Exact dimer ground states of the spin-(½, ½, 2, 2) orthogonal-dimer chain

Each cell n ∈ ℤ has spins aₙ, bₙ, cₙ and dₙ of lengths ½, ½, 2 and 2 (ħ = 1), in that order. With Tₙ = aₙ + bₙ and Uₙ = cₙ + dₙ,

H = D + λV, D = Σₙ [0.5 Tₙ² + 0.5 Uₙ²], V = Σₙ [dₙ·Tₙ₊₁ + cₙ·Tₙ].

Singlets on these dimers have energy 0. Bracket the range −λ₋ ≤ λ ≤ λ₊ in which no state is lower.

Bounds are rounded outwards (lower ones down, upper ones up), but values after ≈ are rounded to the nearest. Percentages come from the printed bounds.

If C is a spin, or a sum of spins, outside a dimer of total spin T, and has length at most ℓ, then −r T²/2 ≤ C·T ≤ ℓ T²/2, with r = 1 for ℓ = ½ and ℓ + 1 otherwise, the triplet being the worst case. H ≥ 0 as long as each dimer's term in D pays for its terms in λV.

For λ > 0, the terms of V, grouped by dimer, obey (dₙ₋₁ + cₙ)·Tₙ ≥ −5 Tₙ²/2, so λ₊ ≥ 1/5. H is also the sum of the translates of

0.5 T₂² + 0.5 U₁² + λ[d₁·T₂ + c₂·T₂],

which on c₁…c₂ first turns negative at |λ| = 0.6308 for total spin 0, 0.2659 for 1, 0.3867 for 2 and 0.7067 for 3 (and no sooner for any other), so λ₊ ≥ 0.265.

Any state with ⟨λV⟩ < 0 wins once |λ| > ⟨D⟩/|⟨V⟩|. Trial states that gained little or nothing are left out. As a product state that repeats every two cells, couple a₁ with b₁ to a singlet, so that ⟨a₁·b₁⟩ = −3/4; couple c₁ + a₂ (spin 5/2) with d₁ to total spin ½, pointing up, so that ⟨c₁·d₁⟩ = −28/5, ⟨d₁·a₂⟩ = −7/5, ⟨cᶻ₁⟩ = 14/15, ⟨aᶻ₂⟩ = 7/30 and ⟨dᶻ₁⟩ = −2/3; couple b₂ + d₂ (spin 5/2) with c₂ to total spin ½, pointing up, so that ⟨b₂·c₂⟩ = −7/5, ⟨c₂·d₂⟩ = −28/5, ⟨bᶻ₂⟩ = 7/30, ⟨dᶻ₂⟩ = 14/15 and ⟨cᶻ₂⟩ = −2/3. Per cell this has ⟨D⟩ = 361/450 and ⟨V⟩ = −14/9, so λ₊ ≤ 361/700 ≈ 0.5157. The best state of a finite run, with singlets elsewhere, gives λ₊ ≤ 0.4058 on c₁…d₂ (total spin 1). Matrix-product states of bond dimension χ give λ₊ ≤ 1.5824/4.3348 ≤ 0.3651 (χ = 4), 1.4672/4.1679 ≤ 0.3521 (χ = 8) and 1.4262/4.1404 ≤ 0.3445 (χ = 16). Sharing each term among its copies in a cluster, equally or optimally, gives these lower bounds on λ₊:

best cluster tried of each length | equal shares | optimized | short of 0.3445 by | time
c₁…c₂ | 0.265 | 0.265 | 23% | 0.04 s
c₁…d₂ | 0.324 | 0.324 | 6.0% | 0.2 s
a₁…c₂ | 0.222 | 0.324 | 6.0% | 0.2 s
d₁…c₃ | 0.276 | 0.324 | 6.0% | 3 s

So 0.324 ≤ λ₊ ≤ 0.3445. The lower bound comes from the row c₁…d₂, and the upper from the state with χ = 16, by separate certificates that are not printed.

For λ < 0, the terms of −V, grouped by dimer, obey −(dₙ₋₁ + cₙ)·Tₙ ≥ −4 Tₙ²/2, so λ₋ ≥ 1/4. H is also the sum of the translates of

0.5 T₂² + 0.5 U₁² + λ[d₁·T₂ + c₂·T₂],

which on c₁…c₂ first turns negative at |λ| = 0.7348 for total spin 2, 0.34997 for 3, 0.6484 for 4 and 1.1666 for 5 (and no sooner for any other), so λ₋ ≥ 0.349.

As a product state that repeats every two cells, couple b₁ + c₁ (spin 5/2) with d₁ to total spin ½, pointing up, so that ⟨b₁·d₁⟩ = −7/5, ⟨c₁·d₁⟩ = −28/5, ⟨bᶻ₁⟩ = 7/30, ⟨cᶻ₁⟩ = 14/15 and ⟨dᶻ₁⟩ = −2/3; likewise b₂ + c₂ with d₂, pointing down; point a₁ up and a₂ down. Per cell this has ⟨D⟩ = 19/15 and ⟨V⟩ = 88/45, so λ₋ ≤ 57/88 ≈ 0.6477. Finite runs give λ₋ ≤ 0.4662 on c₁…d₂ (total spin 1). Matrix-product states give λ₋ ≤ 1.5178/3.5157 ≤ 0.4318 (χ = 4), 1.3880/3.3590 ≤ 0.4133 (χ = 8), 1.3546/3.3182 ≤ 0.4083 (χ = 16) and 1.3522/3.3207 ≤ 0.4073 (χ = 32). Clusters give these lower bounds on λ₋:

best cluster tried of each length | equal shares | optimized | short of 0.4073 by | time
c₁…c₂ | 0.3499 | 0.3499 | 14% | 0.05 s
c₁…d₂ | 0.383 | 0.383 | 6.0% | 0.1 s
b₁…d₂ | 0.383 | 0.383 | 6.0% | 0.4 s
b₁…a₃ | 0.383 | 0.383 | 6.0% | 2 s

So 0.383 ≤ λ₋ ≤ 0.4073. The lower bound comes from the row c₁…d₂, and the upper from the state with χ = 32, by separate certificates that are not printed.